From DQ towards DQG, one inequality at a time: quartet RuCH₂⁺, (9e, 8o)

The model geometry, chosen for the quartet, is planar C2v, with these bond lengths in Å: Ru–C 1.83; each C–H 1.12. Angle: H1–C–H2 116°. H is the Coulomb Hamiltonian of 9 electrons in the 8 natural orbitals of a ⁴A₂ CASSCF/def2-SVP (core potential on Ru) solution, with 7 inner orbitals (4 a₁, 1 b₁, 2 b₂) kept full. This finite model is defined by its integrals in double precision, and its lower bounds say nothing about the continuum.

Orbitals (C2v labels; main atomic weights):
1 (b₂): Ru 4d
2 (a₁): σ(Ru–C); C 2p 47%, Ru 4d 35%
3 (b₁): π(Ru–C); Ru 4d 71%, C 2p 29%
4 (a₁): on Ru; Ru 4d 78%, Ru 5s 14%
5 (a₂): Ru 4d
6 (a₁): on Ru; Ru 4d 70%, Ru 5s 21%
7 (b₁): π*(Ru–C); C 2p 69%, Ru 4d 28%
8 (a₁): σ*(Ru–C); Ru 5s 45%, C 2p 16%, non-valence 15%

The determinant Φ with occupations |22211100⟩ and unpaired spins up lies at −132.7510 hartree. E is H's lowest quartet eigenvalue, in millihartree (mEh) from there, and −E will be called the correlation energy. Starting from the DQ lower bound, how much does each short violated inequality of type G buy?

Energy bounds are rounded outwards (lower ones down, upper ones up). The gaps and percentages that follow come from the printed numbers.

⟨H⟩ is linear in the one- and two-electron density matrices (the moments), so its minimum under conditions that every state obeys is a lower bound, here certified in interval arithmetic. The minimizing moments are called the optimum. With annihilators a, occupations n = a†a and their total N, ⟨B†B⟩ ≥ 0 for any linear combination B of monomials aa (D), a†a† (Q) or a†a (G). With S_z = S = 3/2, the sum rules are ⟨X(N↑ − 6)⟩ = ⟨X(N↓ − 3)⟩ = ⟨XS₊⟩ = 0 for X = 1 or a†a.

Full CI (344 ⁴A₂ functions) gives a state Ψ with the leading weights |22211100⟩ 0.873, |22011120⟩ 0.039, |22111110⟩ 0.028, |21111111⟩ 0.019, |20211102⟩ 0.0070, |12122100⟩ 0.0064 and occupations 1.987, 1.940, 1.846, 1.014, 1.011, 1.006, 0.148, 0.048. Another quartet lies only about 6.9 mEh higher, so an optimum may resemble a mixture of states more than Ψ. Ψ proves E ≤ −92.71 and is numerically exact, so a lower bound's gap to that is its own slack. DQ gives E ≥ −473.5, a gap of 411% of the correlation energy, and DQG gives E ≥ −103.65 (12%, in 0.5 s). Each step below finds a few monomials that expose a violation in the last optimum, imposes the condition on all their combinations (a small block of its matrix), and minimizes again. Progress is given as a share of the way from DQ to DQG. Moments are uncertified, and those of the DQ optimum include the occupations 1.413, 1.462, 1.375, 1.233, 1.196, 1.145, 0.722, 0.455.

Step 1. The optimum violates G on orbitals 1 [Ru 4d] and 4, 6 [on Ru]. Take B₁ = a†₆↑a₁↓ and B₂ = a†₄↑a₁↓.
rounded mean of | Ψ | DQ
B₁†B₁ = n₁↓(1−n₆↑) = n₁↓ − n₁↓n₆↑ | 0.006 | −0.032
B₂†B₂ = n₁↓(1−n₄↑) = n₁↓ − n₁↓n₄↑ | 0.004 | −0.046
B₁†B₂ = −n₁↓a†₄↑a₆↑ | 0.003 | 0.119
The last column's −0.046 for B₂ is already impossible, and the cross term makes it worse. For B = B₁ − B₂, ⟨B†B⟩ = −0.032 − 0.046 − 2×0.119 = −0.316, against 0.004 in Ψ. Then E ≥ −472.5, up by 1.0, and 0.3% of the way.

Step 2. The optimum violates G on orbitals 2 [σ(Ru–C)] and 4, 6 [on Ru]. Take B₁ = a†₂↓a₆↓ and B₂ = a†₂↓a₄↓.
rounded mean of | Ψ | after step 1
B₁†B₁ = (1−n₂↓)n₆↓ = n₆↓ − n₂↓n₆↓ | 0.005 | 0.104
B₂†B₂ = (1−n₂↓)n₄↓ = n₄↓ − n₂↓n₄↓ | 0.006 | 0.047
B₁†B₂ = (1 − n₂↓)a†₆↓a₄↓ | −0.004 | −0.223
In the last column the cross term's size exceeds the Cauchy–Schwarz limit √(0.104×0.047) = 0.070. For B = B₁ + B₂, ⟨B†B⟩ = 0.104 + 0.047 − 2×0.223 = −0.295, against 0.003 in Ψ. Then E ≥ −472.4, up by 0.1, and 0.3% of the way.

Step 3. The optimum violates G on orbitals 3 [π(Ru–C)], 4, 6 [on Ru] and 7 [π*(Ru–C)]. Take B₁ = a†₃↑a₄↓ and B₂ = a†₇↑a₆↓.
rounded mean of | Ψ | after step 2
B₁†B₁ = (1−n₃↑)n₄↓ = n₄↓ − n₃↑n₄↓ | 0.003 | 0.047
B₂†B₂ = n₆↓(1−n₇↑) = n₆↓ − n₆↓n₇↑ | 0.005 | 0.023
B₁†B₂ = a†₄↓a₃↑a†₇↑a₆↓ = a†₄↓a†₇↑a₆↓a₃↑ | −0.001 | −0.154
In the last column the cross term's size exceeds the Cauchy–Schwarz limit √(0.047×0.023) = 0.033. For B = B₁ + B₂, ⟨B†B⟩ = 0.047 + 0.023 − 2×0.154 = −0.238, against 0.006 in Ψ. Then E ≥ −472.2, up by 0.2, and 0.4% of the way.

Step 4. The optimum violates G on orbitals 3 [π(Ru–C)], 5 [Ru 4d] and 7 [π*(Ru–C)]. Take B₁ = a†₃↑a₅↓ and B₂ = a†₇↑a₅↓.
rounded mean of | Ψ | after step 3
B₁†B₁ = (1−n₃↑)n₅↓ = n₅↓ − n₃↑n₅↓ | 0.001 | 0.011
B₂†B₂ = n₅↓(1−n₇↑) = n₅↓ − n₅↓n₇↑ | 0.010 | 0.011
B₁†B₂ = −n₅↓a†₇↑a₃↑ | 0.000 | −0.207
In the last column the cross term's size exceeds the Cauchy–Schwarz limit √(0.011×0.011) = 0.011. For B = B₁ + B₂, ⟨B†B⟩ = 0.011 + 0.011 − 2×0.207 = −0.392, against 0.011 in Ψ. Then E ≥ −471.6, up by 0.6, and 0.5% of the way.

Step 5. The optimum violates G on orbitals 3 [π(Ru–C)] and 7 [π*(Ru–C)]. Take B₁ = a†₇↑a₃↓ and B₂ = a†₃↑a₇↓.
rounded mean of | Ψ | after step 4
B₁†B₁ = n₃↓(1−n₇↑) = n₃↓ − n₃↓n₇↑ | 0.887 | 0.394
B₂†B₂ = (1−n₃↑)n₇↓ = n₇↓ − n₃↑n₇↓ | 0.044 | 0.085
B₁†B₂ = a†₃↓a₇↑a†₃↑a₇↓ = −a†₃↑a†₃↓a₇↓a₇↑ | 0.190 | 0.341
In the last column the cross term's size exceeds the Cauchy–Schwarz limit √(0.394×0.085) = 0.183. For B = B₁ − B₂, ⟨B†B⟩ = 0.394 + 0.085 − 2×0.341 = −0.203, against 0.551 in Ψ. Then E ≥ −470.3, up by 1.3, and 0.9% of the way.

Step 6. The optimum violates G on orbitals 3 [π(Ru–C)], 6 [on Ru], 7 [π*(Ru–C)] and 8 [σ*(Ru–C)]. Take B₁ = a†₇↑a₆↓ and B₂ = a†₃↑a₈↓.
rounded mean of | Ψ | after step 5
B₁†B₁ = n₆↓(1−n₇↑) = n₆↓ − n₆↓n₇↑ | 0.005 | 0.089
B₂†B₂ = (1−n₃↑)n₈↓ = n₈↓ − n₃↑n₈↓ | 0.007 | 0.071
B₁†B₂ = a†₆↓a₇↑a†₃↑a₈↓ = −a†₃↑a†₆↓a₈↓a₇↑ | −0.001 | 0.183
In the last column the cross term's size exceeds the Cauchy–Schwarz limit √(0.089×0.071) = 0.079. For B = B₁ − B₂, ⟨B†B⟩ = 0.089 + 0.071 − 2×0.183 = −0.206, against 0.014 in Ψ. Then E ≥ −469.4, up by 0.9, and 1.1% of the way.

Step 7. The optimum violates G on orbitals 2 [σ(Ru–C)], 5 [Ru 4d] and 8 [σ*(Ru–C)]. Take B₁ = a†₈↑a₅↓ and B₂ = a†₂↑a₅↓.
rounded mean of | Ψ | after step 6
B₁†B₁ = n₅↓(1−n₈↑) = n₅↓ − n₅↓n₈↑ | 0.017 | 0.158
B₂†B₂ = (1−n₂↑)n₅↓ = n₅↓ − n₂↑n₅↓ | 0.000 | −0.030
B₁†B₂ = −n₅↓a†₂↑a₈↑ | 0.000 | 0.145
The last column's −0.030 for B₂ is already impossible, and the cross term makes it worse. For B = B₁ − B₂, ⟨B†B⟩ = 0.158 − 0.030 − 2×0.145 = −0.162, against 0.017 in Ψ. Then E ≥ −469.0, up by 0.4, and 1.2% of the way.

Step 8. The optimum violates G on orbitals 1, 5 [Ru 4d], 7 [π*(Ru–C)] and 8 [σ*(Ru–C)]. Take B₁ = a†₅↑a₁↓ and B₂ = a†₇↑a₈↓.
rounded mean of | Ψ | after step 7
B₁†B₁ = n₁↓(1−n₅↑) = n₁↓ − n₁↓n₅↑ | 0.007 | 0.061
B₂†B₂ = (1−n₇↑)n₈↓ = n₈↓ − n₇↑n₈↓ | 0.012 | −0.010
B₁†B₂ = a†₁↓a₅↑a†₇↑a₈↓ = a†₁↓a†₇↑a₈↓a₅↑ | 0.000 | −0.131
The last column's −0.010 for B₂ is already impossible, and the cross term makes it worse. For B = B₁ + B₂, ⟨B†B⟩ = 0.061 − 0.010 − 2×0.131 = −0.211, against 0.019 in Ψ. Then E ≥ −468.6, up by 0.4, and 1.3% of the way.

Step 9. The optimum violates G on orbitals 2 [σ(Ru–C)] and 4, 6 [on Ru]. Take B₁ = a†₂↑a₆↓ and B₂ = a†₂↑a₄↓.
rounded mean of | Ψ | after step 8
B₁†B₁ = (1−n₂↑)n₆↓ = n₆↓ − n₂↑n₆↓ | 0.002 | 0.081
B₂†B₂ = (1−n₂↑)n₄↓ = n₄↓ − n₂↑n₄↓ | 0.003 | −0.009
B₁†B₂ = (1 − n₂↑)a†₆↓a₄↓ | −0.002 | −0.112
The last column's −0.009 for B₂ is already impossible, and the cross term makes it worse. For B = B₁ + B₂, ⟨B†B⟩ = 0.081 − 0.009 − 2×0.112 = −0.152, against 0.001 in Ψ. Then E ≥ −468.1, up by 0.5, and 1.5% of the way.

Step 10. The optimum violates G on orbitals 1 [Ru 4d] and 4, 6 [on Ru]. Take B₁ = a†₆↓a₁↓ and B₂ = a†₄↓a₁↓.
rounded mean of | Ψ | after step 9
B₁†B₁ = n₁↓(1−n₆↓) = n₁↓ − n₁↓n₆↓ | 0.979 | 0.241
B₂†B₂ = n₁↓(1−n₄↓) = n₁↓ − n₁↓n₄↓ | 0.978 | 0.044
B₁†B₂ = −n₁↓a†₄↓a₆↓ | 0.002 | 0.207
In the last column the cross term's size exceeds the Cauchy–Schwarz limit √(0.241×0.044) = 0.103. For B = B₁ − B₂, ⟨B†B⟩ = 0.241 + 0.044 − 2×0.207 = −0.129, against 1.953 in Ψ. Then E ≥ −468.0, up by 0.1, and 1.5% of the way.

Some later steps, taken in the same way:
step | type | the block's lowest eigenvalue | E ≥ | of the way | gap over −E
15 | G | −0.083 | −466.5 | 1.9% | 403%
20 | G | −0.095 | −461.8 | 3.2% | 398%
30 | G | −0.10 | −457.3 | 4.4% | 393%
40 | G | −0.055 | −450.8 | 6.1% | 386%

At step 10, withdrawing the block of step 1, 2, 3, 4, 5, 6, 7, 8, 9 or 10 would cost 0.4, under 0.1, 1.5, 1.7, 2.0, 0.6, 1.0, 0.3, 0.5 or 0.1 mEh. After step 40, the whole matrix still has an eigenvalue of −1.0 in G.